Free energy of a spin-1/2 Heisenberg cluster on the cuboctahedron

Quantum spins a, b, c, d, e, f, g, h, i, j, k, l of size 1/2 have H = ΣJ S·S′ = a·b + a·c + a·d + a·e + b·c + b·f + b·h + c·i + c·j + d·e + d·f + d·g + e·j + e·l + f·g + f·h + g·k + g·l + h·i + h·k + i·j + i·k + j·l + k·l. With ħ and Boltzmann's constant 1, bound F = −T ln Z at T = 1.

Bounds are rounded outwards (lower ones down, upper ones up), and the gaps between them come from the printed numbers.

There are 2¹² = 4096 states. With X = S(S + 1) = 3/4, the means mₙ of Hⁿ over them are m₁ = 0, m₂ = ΣJ²XX′/3 = (24×(3/4)²)/3 = 9/2 and, with eight triangles, abc, ade, bfh, cij, dfg, ejl, gkl and hik, m₃ = (2/3)ΣΠ(JX) − ΣJ³XX′/6 = (2/3)(8×27/64) − (27/2)/6 = 0. Exact integer traces give the next ones as 423/8, 45/8, 29223/32, 12663/32.

Adding angular momenta, b·(a + c + f + h) ≥ −3/2, a·c ≥ −3/4, (a·d + a·e + d·e) ≥ −3/4, (c·i + c·j + i·j) ≥ −3/4, (d·f + d·g + f·g) ≥ −3/4, (e·j + e·l + j·l) ≥ −3/4, f·h ≥ −3/4, (g·k + g·l + k·l) ≥ −3/4 and (h·i + h·k + i·k) ≥ −3/4, so H ≥ −15/2. Parallel spins give the ceiling 6.

Z/4096 is the mean over the spectrum of φ(x) = exp(−x), whose derivatives alternate in sign. A Gauss, Radau or Lobatto rule replaces the spectrum by a few weighted nodes with the same first K moments. It fixes none, one or both of those two ends as nodes, and the others are the roots of an orthogonal polynomial. By Hermite's remainder it overestimates Z if it has a node at −15/2, and otherwise underestimates it.
K = 2: Radau gives (2/27) φ(−15/2) + (25/27) φ(3/5) ≈ 133.9 + 0.5, so F ≥ −13.219.
   Radau gives (8/9) φ(−3/4) + (1/9) φ(6) ≈ 1.882 + 0.0003, so F ≤ −8.950.
K = 3: Lobatto gives (7/198) φ(−15/2) + (729/814) φ(−1/6) + (23/333) φ(6) ≈ 63.92 + 1.06 + 0.0002, so F ≥ −12.492.
   Gauss, from the roots of 2x² − 9, gives 0.5000 φ(−3√2/2) + 0.5000 φ(3√2/2) ≈ 4.171 + 0.060, so F ≤ −9.760.
K = 4: Radau, from the roots of 138x² − 145x − 534, gives (29/2772) φ(−15/2) + 0.60317 φ(−1.511) + 0.38637 φ(2.561) ≈ 18.92 + 2.73 + 0.03, so F ≥ −11.395.
   Radau, from the roots of 84x² + 116x − 291, gives 0.35616 φ(−2.6757) + 0.6185 φ(1.295) + (29/1143) φ(6) ≈ 5.172 + 0.169 + 6×10⁻⁵, so F ≤ −9.993.
K = 5: Lobatto, from the roots of 1188x² + 480x − 4309, gives 0.005107 φ(−15/2) + 0.4549 φ(−2.117) + 0.5222 φ(1.713) + 0.01781 φ(6) ≈ 9.23 + 3.78 + 0.09 + 4×10⁻⁵, so F ≥ −10.891.
   Gauss, from the roots of 116x³ − 20x² − 1363x + 90, gives 0.200353 φ(−3.37605) + 0.6171 φ(0.06599) + 0.1825 φ(3.482) ≈ 5.861 + 0.578 + 0.006, so F ≤ −10.181.
K = 6: Radau, from the roots of x³ − 1.5193x² − 10.335x + 5.9877, gives 0.0020034 φ(−15/2) + 0.28344 φ(−2.848) + 0.58331 φ(0.5509) + 0.13125 φ(3.816) ≈ 3.622 + 4.890 + 0.336 + 0.003, so F ≥ −10.499.
   Radau, from the roots of x³ + 1.8333x² − 8.9802x − 6.1724, gives 0.13279 φ(−3.7779) + 0.5499 φ(−0.6337) + 0.3079 φ(2.578) + 0.009360 φ(6) ≈ 5.806 + 1.036 + 0.023 + 2×10⁻⁵, so F ≤ −10.244.

Twenty traces took 16 s. Gaps are relative to −T ln 4096 − F, which is 1.97 at the last row's midpoint, and some odd K are skipped.
K | F ≥ | F ≤ | gap
6 | −10.499 | −10.244 | 13%
7 | −10.360 | −10.273 | 4.4%
8 | −10.310 | −10.284 | 1.3%
9 | −10.2929 | −10.2869 | 0.30%
10 | −10.2894 | −10.2878 | 0.081%
12 | −10.288157 | −10.288090 | 0.0034%
14 | −10.2881031 | −10.2881009 | 0.00011%
15 | −10.28810147 | −10.28810118 | 1.5×10⁻⁵%
For the lower bound at K = 6, the bond-by-bond floor −18 gives −14.686, and the floor −5.45 from a certified diagonalization gives −10.350.

The susceptibility has χT = tr M²e^(−H/T)/Z, with M = ΣSᶻ. The same rules bound that trace, on the spectrum weighted by M², and it is divided by the opposite bound on Z. The mean of M² over all states is ΣX/3 = 3, that of M²H is (2/9)ΣJXX′ = 3, and higher powers of H give 33/2, 333/8, 237, 27441/32. With K = 12:
T | F ≥ | F ≤ | χT ≥ | χT ≤
4 | −33.829 | −33.828 | 2.340 | 2.341
2 | −17.721 | −17.720 | 1.845 | 1.846
1 | −10.289 | −10.288 | 1.226 | 1.227
1/2 | −7.25 | −7.22 | 0.69 | 0.80
1/4 | −6.81 | −6.00 | 0.01 | 28.12